Ground state of 11 particles with the Riesz repulsion 1/r² on a spherical cap

11 identical classical particles lie on the part z ≥ 1/2 of the sphere ρ² + z² = 1 (ρ is the distance from the z axis). Each of the 55 pairs adds v = 1/r², with r the straight-line distance. Enclose the lowest energy E₀ over all configurations.

Bounds, including the cost of any other n, are rounded outwards (lower ones down, upper ones up). Gaps come from the printed bounds.

The tangent in r² at r = 1.28 gives v ≥ 1.2207 − 0.37253r² (rounded outwards). All points lie in a ball of squared radius 0.75, so Σ_pairs r² ≤ 90.75, and E₀ ≥ 33.3. A regular 11-gon at ρ = 0.86 has the distances 0.485, 0.93, 1.3, 1.565, 1.702. Unrounded, they give v = 4.259, 1.156, 0.5918, 0.4085, 0.3450, so E₀ ≤ 74.4.

The best of 600 numerical descents (point group Cs), with its particles grouped by place on the meridian, and with distances and energies from the unrounded positions:
particles | ρ | z | azimuths φ (°) | nearest r | Σv within
2 | 0.322 | 0.947 | 170 350 | 0.643 | 2.417
9 | 0.866 | 0.5 | 0 40 80 119 159 200 240 279 319 | 0.58 to 0.6 | 40.019
Pairs between rows add 20.103. The total, verified and rounded up, gives E₀ ≤ 62.539.

Let K(x, x′) = Σ_m K_m(s, s′) cos m(φ − φ′), s being the place on the meridian. If each K_m is a positive semidefinite form in a few functions of s, then Σ_ij K, with i = j included, is a sum of squares. Subtracting it and sharing the one-body terms among the pairs gives E₀ ≥ 55 min [v − 2K(x, x′) + W(x) + W(x′)] with W = −K(x, x)/10. With functions adapted to the trial configuration above, a semidefinite program picks K at sampled positions, and the minimum is then bounded rigorously on small cells that cover all positions. Its dual, the relaxed optimum, is a pair distribution that no configuration need have. The table gives its (uncertified) particle count and mean z in zones cut midway between the rows above, omitting zones with under 0.01 and merging neighbours whose means nearly coincide. Gaps are relative to 11a|v′(a)| = 63.4, with a = 0.589 the median nearest distance.
functions for m = 0, 1, … | relaxed optimum | lower bound | gap | seconds
3 1 1 | 11 at 0.5 | 45.2 | 27% | 5.6
4 2 1 1 1 | 1.84 at 0.93, 9.16 at 0.5 | 57.37 | 8.2% | 5.2
5 3 3 2 2 1 1 | 2.1 at 0.94, 8.9 at 0.5 | 62.147 | 0.62% | 5.6
6 5 4 4 3 3 2 2 1 1 1 | 2.24 at 0.94, 8.76 at 0.5 | 62.420 | 0.19% | 7.0
8 7 6 6 5 5 4 4 3 3 2 2 1 1 1 | 2.24 at 0.94, 8.76 at 0.5 | 62.443 | 0.15% | 7.7

A harmonic costs nothing on a thin ring where its own sum vanishes. On the trial's largest row, the unrounded angles give Σ_ij cos m(φ − φ′) = 2×10⁻⁶, 0.01, 1×10⁻⁵, 0.0003, 0.0008, 3×10⁻⁵, 0.12, 0.0001, 80.58, 0.0002, 0.31, 0.0003, 0.002, 0.01 for m = 1 to 14. Of the best kernel's gap of 0.096 (with shares from unrounded values), 39% is the trial's Σ_ij K, led by m = 0 (15%), m = 2 (11%) and m = 4 (9%). Passing from sampled positions to whole cells loses 7%, and the rest is pairs above the minimum.

The number n of particles with z > cos(7π/32) ≈ 0.773 is 2 in the trial and 2.24 in the best kernel's relaxed optimum. Once n is fixed, pairs with two, one or no particles there can have separate minima. For n = 2 a new kernel gives 1 × 0.250026 + 18 × 1.151125 + 36 × 1.15405 ≥ 62.516. One more kernel is made for n = 0 to 1 together and one for n = 3 to 11 together (31 s in all), and each n takes the best bound from any kernel, the earlier ones included:
n | E, at least
0 | 68.016
1 | 64.953
2 | 62.516
3 | 62.980
4 | 64.377
5 to 11 | 65.616
Every ground state thus has n = 2, and any other n costs at least 0.44 more. In all, 62.516 ≤ E₀ ≤ 62.539, a gap of 0.036% against the tangent's 46%.